Ground-state bootstrap of four planar rotors with antiferromagnetic coupling

The angles φⱼ have period 2π, and nⱼ = −i ∂/∂φⱼ has no cut-off. H = n₁² + n₂² + n₃² + n₄² + V, with
  V = −cos 2φ₁ + 2 cos(φ₁ − φ₄) + 2 cos(φ₁ − φ₃) + 2 cos(φ₁ − φ₂) − cos 2φ₂ − cos 2φ₃ − cos 2φ₄.
Bound the ground energy E₀ on both sides.

Bounds are rounded outwards (lower ones down, upper ones up). Gaps and growth factors come from the printed numbers.

The ground state is invariant under (φ₁, φ₂, φ₃, φ₄) → (−φ₁, −φ₂, −φ₃, −φ₄), (φ₁, φ₂, φ₃, φ₄) → (φ₁ + π, φ₂ + π, φ₃ + π, φ₄ + π), (φ₃, φ₄) → (φ₄, φ₃) and (φ₂, φ₃) → (φ₃, φ₂). For an angle θ, write i[H, θ] = 2κm with [θ, m] = i, and V′ = i[m, V]. The stationarity of m sin tθ is the recursion 2κt⟨m cos tθ m⟩ = ⟨V′ sin tθ⟩ − ½κt³⟨cos tθ⟩. For instance, at t = 1:
  θ = 2φ₁: κ = 4, m = 0.5n₁, V′ = sin 2φ₁ − sin(φ₁ − φ₄) − sin(φ₁ − φ₃) − sin(φ₁ − φ₂)
    ⟨m cos θ m⟩ = (1 − 4⟨cos 2φ₁⟩ − ⟨cos(φ₁ + φ₂)⟩ − ⟨cos(φ₁ + φ₃)⟩ − ⟨cos(φ₁ + φ₄)⟩ − ⟨cos 4φ₁⟩ + ⟨cos(3φ₁ − φ₄)⟩ + ⟨cos(3φ₁ − φ₃)⟩ + ⟨cos(3φ₁ − φ₂)⟩)/16
  θ = φ₁ − φ₄: κ = 2, m = 0.5n₁ − 0.5n₄, V′ = sin 2φ₁ − 2 sin(φ₁ − φ₄) − sin(φ₁ − φ₃) − sin(φ₁ − φ₂) − sin 2φ₄
    ⟨m cos θ m⟩ = −0.25 + 0.25⟨cos(φ₁ + φ₄)⟩ − 0.25⟨cos(φ₁ − φ₄)⟩ − 0.125⟨cos(φ₂ − φ₄)⟩ − 0.125⟨cos(φ₃ − φ₄)⟩ − 0.125⟨cos(3φ₁ − φ₄)⟩ + 0.25⟨cos(2φ₁ − 2φ₄)⟩ + 0.125⟨cos(2φ₁ − φ₃ − φ₄)⟩ + 0.125⟨cos(2φ₁ − φ₂ − φ₄)⟩ − 0.125⟨cos(φ₁ − 3φ₄)⟩

For a real periodic F, H is the local energy ε = (H exp F)/exp F plus a positive form in the operators ∂ⱼ − ∂ⱼF. Take
  F = 0.23 cos 2φ₁ − 0.3 cos(φ₁ − φ₄) − 0.3 cos(φ₁ − φ₃) − 0.3 cos(φ₁ − φ₂) + 0.25 cos 2φ₂ + 0.25 cos 2φ₃ + 0.25 cos 2φ₄
  ∂₁F = −0.46 sin 2φ₁ + 0.3 sin(φ₁ − φ₄) + 0.3 sin(φ₁ − φ₃) + 0.3 sin(φ₁ − φ₂)
  ∂₂F = −0.3 sin(φ₁ − φ₂) − 0.5 sin 2φ₂
  ∂₃F = −0.3 sin(φ₁ − φ₃) − 0.5 sin 2φ₃
  ∂₄F = −0.3 sin(φ₁ − φ₄) − 0.5 sin 2φ₄
  ε = −0.7508 − 0.08 cos 2φ₁ + 0.288 cos(φ₁ + φ₂) + 0.288 cos(φ₁ + φ₃) + 0.288 cos(φ₁ + φ₄) + 1.4 cos(φ₁ − φ₄) + 1.4 cos(φ₁ − φ₃) + 1.4 cos(φ₁ − φ₂) − 0.09 cos(φ₂ − φ₄) − 0.09 cos(φ₂ − φ₃) − 0.09 cos(φ₃ − φ₄) + 0.1058 cos 4φ₁ − 0.138 cos(3φ₁ − φ₄) − 0.138 cos(3φ₁ − φ₃) − 0.138 cos(3φ₁ − φ₂) + 0.09 cos(2φ₁ − 2φ₄) + 0.09 cos(2φ₁ − φ₃ − φ₄) + 0.09 cos(2φ₁ − 2φ₃) + 0.09 cos(2φ₁ − φ₂ − φ₄) + 0.09 cos(2φ₁ − φ₂ − φ₃) + 0.09 cos(2φ₁ − 2φ₂) − 0.15 cos(φ₁ − 3φ₄) − 0.15 cos(φ₁ − 3φ₃) − 0.15 cos(φ₁ − 3φ₂) + 0.125 cos 4φ₂ + 0.125 cos 4φ₃ + 0.125 cos 4φ₄
A sum of squares proves ε ≥ −5.2, so E₀ ≥ −5.2.

At level L, an operator O combines products of up to L of V's exponentials, and of up to L − 1 with one nⱼ. Every state has ⟨O†O⟩ ≥ 0, and the ground state is stationary and has ⟨O†[H, O]⟩ ≥ 0 too. The least and greatest ⟨H⟩ that they allow bound E₀, by exactly checked semidefinite duals. The gap is from the lower bound to the best trial energy, relative to the energy gained from V, −E₀ ≈ 3.60.

L | operators | lower, from ⟨O†O⟩ alone | lower | upper | gap | seconds
1 | 19 | −4.44 | −4.24 | none | 0.18 | 0.2
2 | 161 | −3.653 | −3.632 | 1.83 | 0.0086 | 49

Trial states give E₀ ≤ −3.46 (a product state) and E₀ ≤ −3.601 (all |nⱼ| ≤ 6). With constraints left out at level 2:

restriction | lower | distance from the best trial energy grows by
no exponential multiplies an nⱼ | −3.73 | ×4.2
only multiples of one term's angle | −3.680 | ×2.5
no new operator uses 2φ₁ | −3.649 | ×1.5

The constraints bound other means too. The last two columns are uncertified.

mean of | certified at level 2, with ⟨H⟩ ≤ the trial energy | an optimum of ⟨O†O⟩ ≥ 0 at level 1 | product state
cos(φ₁ − φ₂) | [−0.742, −0.712] | −0.74 | −0.71
cos 2φ₁ | [0.500, 0.546] | 0.49 | 0.58

The harmonic approximation min V + ½Σω, with min V ≈ −10 and ω ≈ 2.83, 3.46, 3.46, 4.90, gives −2.675, which is provably too high.